Quantum Max Cut on a graph with 7 vertices and 14 edges

On 7 qubits, hᵢⱼ = (1 − SWAPᵢⱼ)/2 projects on a singlet. Bound the top eigenvalue λ of Σ hᵢⱼ over the 14 edges 1–2, 1–5, 2–3, 2–4, 2–5, 2–6, 2–7, 3–4, 3–5, 4–5, 4–6, 5–6, 5–7, 6–7.

Bounds are rounded outwards (lower ones down, upper ones up). Percentages come from the printed bounds, and the share of λ that the matching achieves is rounded down.

Any state's score bounds λ from below. A maximum cut, {1,3,4,6,7} | {2,5}, misses 2–5, 3–4, 4–6, 6–7, and scores 10/2 as a product state. Singlets on the matching 2–7, 3–5, 4–6 leave 1/4 on the other edges, and score 3 + 11/4 = 5.75.

From above, a star of d edges has Σh ≤ (d+1)/2, so the positive parts of 2⟨h⟩ − 1 form a fractional matching. Its dual, yᵢ + yⱼ ≥ 1 with y = 1/2 on every vertex, gives λ ≤ (14 + 3.5)/2 = 8.75.

Squares of Hermitian operators are nonnegative, and expand by h² = h and {hᵢⱼ, hᵢₖ} = (hᵢⱼ + hᵢₖ − hⱼₖ)/2. Images are under the 4 symmetries generated by (3 7)(4 6) and (2 5).
  (10 − 5h₁₂ − 4(h₂₃ + h₂₇) − 2(h₂₄ + h₂₆) − 6h₂₅)² ≤ 100 − 30h₁₂ − 26(h₂₃ + h₂₇) − 15(h₂₄ + h₂₆ + h₁₅) − 33h₂₅ − 4(h₃₄ + h₆₇) − 12(h₃₅ + h₅₇) − 6(h₄₅ + h₅₆) − 2h₄₆ (non-edges dropped), weight 3, 2 images
  (9 − 3(h₂₄ + h₄₅) − 5(h₃₄ + h₄₆))² = 81 − 25.5(h₂₄ + h₄₅) − 37.5(h₃₄ + h₄₆) − 7.5(h₂₃ + h₂₆ + h₃₅ + h₅₆) − 4.5h₂₅ − 12.5h₃₆, weight 2, 2 images
  (3 − 2(h₁₂ + h₁₅ + h₂₅))² = 9 − 6(h₁₂ + h₁₅ + h₂₅), weight 4
  (3 − 2(h₂₃ + h₂₄ + h₃₄))² = 9 − 6(h₂₃ + h₂₄ + h₃₄), weight 5, 4 images
The weighted sum is ≥ 0, with constant 2×3×100 + 2×2×81 + 4×9 + 4×5×9 = 1140. Dropping non-edges, each coefficient of −h should reach 159:
  1–2, 1–5: 3×30 + 3×15 + 4×6 = 159
  2–3, 2–7, 3–5, 5–7: 3×26 + 3×12 + 2×7.5 + 5×6 = 159
  2–4, 2–6, 4–5, 5–6: 3×15 + 3×6 + 2×25.5 + 2×7.5 + 5×6 = 159
  2–5: 2×3×33 + 2×2×4.5 + 4×6 = 240
  3–4, 6–7: 2×3×4 + 2×37.5 + 2×5×6 = 159
  4–6: 2×3×2 + 2×2×37.5 = 162
So λ ≤ 1140/159 < 7.1699.

Diagonalization certifies 6.70710 ≤ λ ≤ 6.70711. Measured from the lower end, the stars are 30% off and these squares 6.9%. At level k of a hierarchy, a semidefinite program finds the best sum of squares of degree-k polynomials in Paulis or swaps:
  Pauli level 1 (10 moments): λ ≤ 8.7297, 30% off
  swap level 1 (47 moments): λ ≤ 6.7089, 0.027% off
  Pauli level 2 (47 moments): λ ≤ 6.70711, <0.001% off
  swap level 2 (81 moments, 0.4 s): λ ≤ 6.70711, <0.001% off

Total spin 7/2 scores 0. For each lower total spin S, the top eigenvalue, and its bound from swap level 1 with ⟨hS²⟩ = S(S+1)⟨h⟩ imposed:
  S = 5/2, irrep [6,1], dimension 7 − 1 = 6: 3.5; bound 3.501
  S = 3/2, irrep [5,2], dimension 21 − 7 = 14: 6; bound 6.001
  S = 1/2, irrep [4,3], dimension 35 − 21 = 14: x/2 ≈ 6.707, where x² − 24x + 142 = 0; bound 6.708
Only S = 1/2 has a bound reaching λ.

By the printed squares alone, the matching achieves 5.75/7.1699 ≥ 80.1% of λ.